Casimir inequalities for the spin-(3/2, 1, 1, ½) Heisenberg four-leg tube

Each cell n ∈ ℤ has spins aₙ, bₙ, cₙ and dₙ of lengths 3/2, 1, 1 and ½ (ħ = 1), and

H = Σₙ [4 (aₙ·aₙ₊₁ + bₙ·bₙ₊₁ + cₙ·cₙ₊₁ + dₙ·dₙ₊₁) + 3 (aₙ·bₙ + aₙ·cₙ + bₙ·dₙ + cₙ·dₙ)].

Bound the ground-state energy per cell, e, in exact rationals by adding angular momenta.

Bounds are rounded outwards (lower ones down, upper ones up), but a fraction's decimal after ≈ is rounded to the nearest. The gap and percentages come from the printed bounds, and the one after “at most” is rounded up.

Averaged over n, let x = ⟨aₙ·aₙ₊₁⟩, y = ⟨bₙ·bₙ₊₁ + cₙ·cₙ₊₁⟩/2, z = ⟨dₙ·dₙ₊₁⟩, u = ⟨aₙ·bₙ + aₙ·cₙ⟩/2 and v = ⟨bₙ·dₙ + cₙ·dₙ⟩/2, so that e = 4x + 8y + 4z + 6u + 6v. A block here is two groups of spins, with one coupling inside each and one between them. The pairs in a group of total length A add up to [A(A + 1) − Σs(s + 1)]/2, and groups of lengths A ≥ B have a scalar product in [−B(A + 1), AB]. A block's lowest level, averaged over its images under the lattice's symmetries, is a linear inequality on the means, and a linear program combines these.

Single bonds give x ≥ −15/4, y ≥ −2, z ≥ −3/4, u ≥ −5/2 and v ≥ −1, so e ≥ −15 − 16 − 3 − 15 − 6 = −55.

Blocks of three spins:
- a₂·(a₁ + a₃) ≥ −3/2×(3 + 1), so x ≥ −3 (the last optimum had −15/4).
- b₂·(b₁ + b₃) ≥ −1×(2 + 1), so y ≥ −3/2 (was −2).
- b₂·(b₁ + a₂) ≥ −1×(5/2 + 1), so y + u ≥ −7/2 (was −9/2).
- d₂·(d₁ + b₂) ≥ −½×(3/2 + 1), so z + v ≥ −5/4 (was −7/4).
- d₁·(b₁ + c₁) ≥ −½×(2 + 1), so v ≥ −3/4 (was −1).
Then e = 4x + 2y + 6(y + u) + 4(z + v) + 2v ≥ −12 − 3 − 21 − 5 − 3/2 = −85/2 = −42.5. An optimal point is x = −3, y = −3/2, z = −1/2, u = −2, v = −3/4.

Blocks of four spins:
- a₂·(a₁ + b₂ + a₃) ≥ −3/2×(4 + 1), so 2x + u ≥ −15/2 (was −8).
- b₂·(b₁ + a₂ + b₃) ≥ −1×(7/2 + 1), so 2y + u ≥ −9/2 (was −5).
- d₂·(d₁ + b₂ + c₂) ≥ −½×(5/2 + 1), so z + 2v ≥ −7/4 (was −2).
- d₂·(d₁ + b₂ + d₃) ≥ −½×(2 + 1), so 2z + v ≥ −3/2 (was −7/4).
Then e = 2(2x + u) + 4(2y + u) + (8/3)(z + 2v) + (2/3)(2z + v) ≥ −15 − 18 − 14/3 − 1 = −116/3 ≈ −38.6667. An optimal point is x = −35/12, y = −17/12, z = −5/12, u = −5/3, v = −2/3.

Blocks of five spins:
- b₂·(b₁ + a₂ + d₂ + b₃) ≥ −1×(4 + 1), so 2y + u + v ≥ −5 (was −31/6).
- d₂·(d₁ + b₂ + c₂ + d₃) ≥ −½×(3 + 1), so z + v ≥ −1 (was −13/12).
Then e = 2(2x + u) + 2(2y + u) + 2(2y + u + v) + 4(z + v) ≥ −15 − 9 − 10 − 4 = −38. An optimal point is x = −3, y = −3/2, z = −1/2, u = −3/2, v = −1/2. Such blocks of six gain nothing in x, y, z, u and v alone.

All two-group blocks of up to six among nine consecutive spins (ordered a₁, b₁, c₁, d₁, a₂, …), with 18 unknowns, stay at −38.

From above, take products of blocks in which two groups at full length are coupled to their least total spin. The projection theorem gives the moments, and a bond between blocks has their product. Periods of 1 and 2 cells were searched.
- Single spins, repeated every two cells: point a₁, d₁, b₂, c₂ up and b₁, c₁, a₂, d₂ down. Then x = −9/4, y = −1, z = −1/4, u = −3/2 and v = −1/2, so e ≤ −30.
- Pairs: nothing lower was found.
- Up to four spins: nothing lower was found.

Numerically, weighted clusters of 9 spins certify e ≥ −39.979 (0.3 s for the best cluster tried), and a matrix-product state of bond dimension 32 certifies e ≤ −34.859 (2 s). The gap between the rational bounds −38 and −30 is 8.00, about 23% of |e| ≈ 34.859. By the numerical bounds, the rational lower bound's own error is at most 40% of that gap.

The matrix-product state has x = −2.5767, y = −1.2054, z = −0.3295, u = −1.6798 and v = −0.5854 (uncertified). Its excess over −38, which includes its own error, is the sum of each inequality's slack times its multiplier:

inequality | slack | multiplier | product
2x + u ≥ −15/2 | 0.6668 | 2 | 1.3336
2y + u ≥ −9/2 | 0.4094 | 2 | 0.8188
2y + u + v ≥ −5 | 0.3240 | 2 | 0.6480
z + v ≥ −1 | 0.0851 | 4 | 0.3404

These products, from the rounded means, add up to 3.1408.

With coupling J on the u and v bonds, e = 4x + 8y + 4z + 2Ju + 2Jv. Other blocks then matter too:
- d₂·(d₁ + d₃) ≥ −½×(1 + 1), so z ≥ −1/2.
- a₂·(a₁ + b₂ + c₂ + a₃) ≥ −3/2×(5 + 1), so x + u ≥ −9/2.
- a₁·(b₁ + c₁) ≥ −3/2×(2 + 1), so u ≥ −9/4.

J | optimal x, y, z, u, v | e ≥
0 to 4 | −3, −3/2, −1/2, −3/2, −1/2 | −26 − 4J
4 to 16 | −9/4, −1, −1/4, −9/4, −3/4 | −18 − 6J